Free energy of a spin-3/2 Heisenberg cluster on a ring of 6

Quantum spins a, b, c, d, e, f of size 3/2 have H = ΣJ S·S′ = a·b + c·d + e·f + 2 (a·f + b·c + d·e). With ħ and Boltzmann's constant 1, bound F = −T ln Z at T = 5.

Bounds are rounded outwards (lower ones down, upper ones up), and the gaps between them come from the printed numbers.

There are 4⁶ = 4096 states. With X = S(S + 1) = 15/4, the means mₙ of Hⁿ over them are m₁ = 0, m₂ = ΣJ²XX′/3 = (3×(15/4)² + 3×4×(15/4)²)/3 = 1125/16 and, with no triangles, m₃ = −ΣJ³XX′/6 = −(3×(15/4)² + 3×8×(15/4)²)/6 = −2025/32. Exact integer traces give the next ones as 3313305/256, −9620775/256, 14607830925/4096.

Adding angular momenta, a·b ≥ −15/4, 2 a·f ≥ −15/2, 2 b·c ≥ −15/2, c·d ≥ −15/4, 2 d·e ≥ −15/2 and e·f ≥ −15/4, so H ≥ −135/4. Parallel spins give the ceiling 81/4.

Z/4096 is the mean over the spectrum of φ(x) = exp(−(1/5)x), whose derivatives alternate in sign. A Gauss, Radau or Lobatto rule replaces the spectrum by a few weighted nodes with the same first K moments. It fixes none, one or both of those two ends as nodes, and the others are the roots of an orthogonal polynomial. By Hermite's remainder it overestimates Z if it has a node at −135/4, and otherwise underestimates it.
K = 2: Radau gives (5/86) φ(−135/4) + (81/86) φ(25/12) ≈ 49.655 + 0.621, so F ≥ −61.177.
   Radau gives (729/854) φ(−125/36) + (125/854) φ(81/4) ≈ 1.709 + 0.003, so F ≤ −44.277.
K = 3: Lobatto gives 0.0235327 φ(−135/4) + 0.8748 φ(−315/218) + 0.10164 φ(81/4) ≈ 20.098 + 1.168 + 0.002, so F ≥ −56.875.
   Gauss, from the roots of 80x² + 72x − 5625, gives 0.47321 φ(−8.8473) + 0.5268 φ(7.947) ≈ 2.777 + 0.107, so F ≤ −46.884.
K = 4: Radau, from the roots of 73840x² − 204624x − 4627125, gives 0.0065374 φ(−135/4) + 0.5686 φ(−6.651) + 0.42482 φ(9.422) ≈ 5.583 + 2.150 + 0.065, so F ≥ −51.859.
   Radau, from the roots of 127280x² + 927792x − 6125625, gives 0.312064 φ(−11.4812) + 0.6444 φ(4.192) + 0.04354 φ(81/4) ≈ 3.1009 + 0.2786 + 0.0008, so F ≤ −47.678.
K = 5: Lobatto, from the roots of x² + 3.7025x − 53.310, gives 0.0028381 φ(−135/4) + 0.40166 φ(−9.3837) + 0.5624 φ(5.681) + 0.03307 φ(81/4) ≈ 2.4239 + 2.6237 + 0.1806 + 0.0006, so F ≥ −49.860.
   Gauss, from the roots of x³ + 2.70510x² − 181.638x − 126.921, gives 0.1635909 φ(−14.57214) + 0.61279 φ(−0.69343) + 0.2236 φ(12.56) ≈ 3.01633 + 0.70395 + 0.01814, so F ≤ −48.182.
K = 6: Radau, from the roots of x³ − 2.2911x² − 167.79x + 186.16, gives 0.0010855 φ(−135/4) + 0.23718 φ(−12.422) + 0.59034 φ(1.1009) + 0.17139 φ(13.613) ≈ 0.927 + 2.845 + 0.474 + 0.011, so F ≥ −48.832.
   Radau, from the roots of x³ + 11.7223x² − 115.908x − 560.895, gives 0.0957501 φ(−16.659) + 0.520467 φ(−3.8374) + 0.364175 φ(8.7740) + 0.0196077 φ(81/4) ≈ 2.680 + 1.121 + 0.063 + 0.0003, so F ≤ −48.347.

Twenty traces took 14 s. Gaps are relative to −T ln 4096 − F, which is 6.86 at the last row's midpoint, and some odd K are skipped.
K | F ≥ | F ≤ | gap
6 | −48.832 | −48.347 | 7.1%
7 | −48.555 | −48.416 | 2.0%
8 | −48.472 | −48.437 | 0.51%
9 | −48.4510 | −48.4431 | 0.12%
10 | −48.4464 | −48.4446 | 0.026%
12 | −48.445153 | −48.445092 | 0.00089%
14 | −48.4451088 | −48.4451071 | 2.5×10⁻⁵%
For the lower bound at K = 6, the floor −26.73 from a certified diagonalization gives −48.610.

The susceptibility has χT = tr M²e^(−H/T)/Z, with M = ΣSᶻ. The same rules bound that trace, on the spectrum weighted by M², and it is divided by the opposite bound on Z. The mean of M² over all states is ΣX/3 = 15/2, that of M²H is (2/9)ΣJXX′ = 225/8, and higher powers of H give 19125/32, 666495/128, 59968275/512, 2758044645/2048. With K = 12:
T | F ≥ | F ≤ | χT ≥ | χT ≤
20 | −168.130 | −168.129 | 6.186 | 6.187
10 | −86.719 | −86.718 | 5.068 | 5.069
5 | −48.446 | −48.445 | 3.406 | 3.407
5/2 | −32.89 | −32.84 | 1.67 | 1.75
5/4 | −30.23 | −27.83 | 0.09 | 10.29